Exactly solvable pieces for the spin-1/2 Heisenberg model on the square lattice

Spins 1/2 sit on the infinite square lattice. Its 2D cell has one site (A), and A(1,0) is A shifted by (1,0) cells. Each cell's two bonds are equivalent, with J = 1: A–A(1,0), A–A(0,1).
H = Σ J Sᵢ·Sⱼ counts each bond once, with ħ = 1. Bound the ground-state energy per site, e.

Decimal bounds are rounded outwards (lower ones down, upper ones up). Gaps and percentages come from the printed numbers.

Let c be the mean of ⟨S·S⟩ over the bonds. There are 2 bonds per site, so e = 2c. An operator inequality on a small piece, averaged over its symmetry copies, constrains c in any state. Minimizing e under such constraints gives a lower bound. A piece's sites are numbered as listed, and a sum of spins shares its letter with its quantum number.

Single bonds allow −3/4 ≤ c ≤ 1/4, so e ≥ −3/2, with the optimum c = −3/4.

Stars.
(a) On the four-arm star {A, A(1,0), A(−1,0), A(0,1), A(0,−1)}, K = S₂+S₃+S₄+S₅ and T = S₁+K give S₁·K = (1/2)T(T+1) − (1/2)K(K+1) − 3/8, with minimum −3/2 at (K, T) = (2, 3/2) (next −1 at (1, 1/2), then 0 at (0, 1/2)). Its four bonds give 4c ≥ −3/2, which the last optimum's −3 violates.
By (a), e = (1/2)(4c) ≥ −3/4, now at c = −3/8.

Complete multipartite pieces.
(b) On the square {A, A(1,1), A(1,0), A(0,1)} (opposite corners first), K = S₁+S₂, L = S₃+S₄ and T = K+L give K·L = (1/2)T(T+1) − (1/2)L(L+1) − (1/2)K(K+1), with minimum −2 at (K, L, T) = (1, 1, 0) (next −1 at (1, 1, 1)). Its four bonds give 4c ≥ −2, which the last optimum's −3/2 satisfies.
They gain nothing, as c = −3/8 still satisfies the one inequality kept for these pieces.

Trial states give upper bounds.
Put A up, reversing with each step along the first or second axis. Then 2 of 2 bonds are antiparallel, so c = −1/4 and e ≤ −1/2 = −0.5.
On each antiparallel bond, with i up and j down, now apply exp(−2iθ SˣᵢSʸⱼ), and write s = sin θ, u = cos θ. These gates commute, and a partner of spin S shortens a site's mean spin by u^(2S). Summing 2S over a site's partners gives m = 4. With g = uᵐ⁻¹, a gated bond's ⟨S·S⟩ is multiplied by gᵢgⱼ + s(gᵢ + gⱼ):
  c = −(1/4)u⁶ − (1/2)su³
At s = 0.27, c ≈ −0.3197 and e ≤ −0.6394.
Or isolate the square {A, A(1,1), A(1,0), A(0,1)}, repeated by (2,0) and (0,2). Rotation-averaged ground states make all other bonds vanish. On {A, A(1,1), A(1,0), A(0,1)}, the levels are those of (b). So e ≤ (−2)/4 = −1/2 = −0.5.

Each row keeps the pieces above it, except in the last column. Gaps run from the exact fractions above to the −0.6394 of the gated state, relative to its magnitude.
pieces added | inequalities kept for these pieces (the strongest for each left side) | e ≥ | gap | e ≥ from these and single bonds
single bonds | 2 | −1.5000 | 135% | −1.5000
stars | 1 | −0.7500 | 17% | −0.7500
complete multipartite pieces | 1 | −0.7500 | 17% | −1.0000
The last column also rests on:
  for complete multipartite pieces, e = (1/2)(4c) ≥ −1

So −0.7500 ≤ e ≤ −0.6394.